Quantum Max Cut on a centred wheel with 7 spokes, with weights

On 8 qubits, hᵢⱼ = (1 − SWAPᵢⱼ)/2 projects on a singlet. Bound the top eigenvalue λ of Σ w hᵢⱼ over the 14 edges:
w = 3 on 1–8, 2–8, 3–8, 4–8, 5–8, 6–8, 7–8
w = 1 on 1–2, 1–7, 2–3, 3–4, 4–5, 5–6, 6–7

Bounds are rounded outwards (lower ones down, upper ones up). Percentages come from the printed bounds, and the share of λ that the matching achieves is rounded down.

Any state's score bounds λ from below. A maximum cut, {1…7} | {8}, misses 1–2, 1–7, 2–3, 3–4, 4–5, 5–6, 6–7, and scores 21/2 as a product state. Singlets on the matching 1–2, 3–8, 4–5, 6–7 leave 1/4 on the other edges, and score 6 + 22/4 = 11.5.

From above, a star of d edges has Σh ≤ (d+1)/2, so the positive parts of 2⟨h⟩ − 1 form a fractional matching. Its dual, yᵢ + yⱼ ≥ w with y = 5/2 on {8} and 1/2 on {1…7}, gives λ ≤ (28 + 6)/2 = 17.

Squares of Hermitian operators are nonnegative, and expand by h² = h and {hᵢⱼ, hᵢₖ} = (hᵢⱼ + hᵢₖ − hⱼₖ)/2. Images are under the 14 symmetries generated by (2 7)(3 6)(4 5) and (1 2 3 4 5 6 7).
  (7 − 2(h₁₈ + h₂₈ + h₃₈ + h₄₈ + h₅₈ + h₆₈ + h₇₈))² ≤ 49 − 12(h₁₈ + h₂₈ + h₃₈ + h₄₈ + h₅₈ + h₆₈ + h₇₈) − 2(h₁₂ + h₁₇ + h₂₃ + h₃₄ + h₄₅ + h₅₆ + h₆₇) (non-edges dropped), weight 1
  (3 − 2(h₁₂ + h₁₈ + h₂₈))² = 9 − 6(h₁₂ + h₁₈ + h₂₈), weight 1, 7 images
The weighted sum is ≥ 0, with constant 49 + 7×9 = 112. Dropping non-edges, each coefficient of −h should reach 8w:
  7 edges like 1–2: 2 + 6 = 8
  7 edges like 1–8: 12 + 2×6 = 24
So λ ≤ 112/8 = 14.

Diagonalization certifies 12.55627 ≤ λ ≤ 12.55628. Measured from the lower end, the stars are 35% off and these squares 11%. At level k of a hierarchy, a semidefinite program finds the best sum of squares of degree-k polynomials in Paulis or swaps:
  Pauli level 1 (4 moments): λ ≤ 17.9441, 43% off
  swap level 1 (25 moments): λ ≤ 12.8761, 2.5% off
  Pauli level 2 (25 moments): λ ≤ 12.8375, 2.2% off
  swap level 1 plus products of two edges (60 moments): λ ≤ 12.55628, <0.001% off

Uncertified ⟨h⟩ at swap level 1 (in brackets, one of several top eigenstates, symmetrized), for one edge of each symmetry class: 0.48 (0.51) on 1–2, 0.45 (0.43) on 1–8.

Total spin 4 scores 0. For each lower total spin S, the top eigenvalue, and its bound from swap level 1 with ⟨hS²⟩ = S(S+1)⟨h⟩ imposed:
  S = 3, irrep [7,1], dimension 8 − 1 = 7: 12; bound 12.001
  S = 2, irrep [6,2], dimension 28 − 8 = 20: x/2 ≈ 12.401, where x³ − 70x² + 1631x − 12649 = 0; bound 12.497
  S = 1, irrep [5,3], dimension 56 − 28 = 28: 12.556; bound 12.788
  S = 0, irrep [4,4], dimension 70 − 56 = 14: 12.105; bound 12.221
Only S = 1 has a bound reaching λ.

By the printed squares alone, the matching achieves 11.5/14 ≥ 82.1% of λ.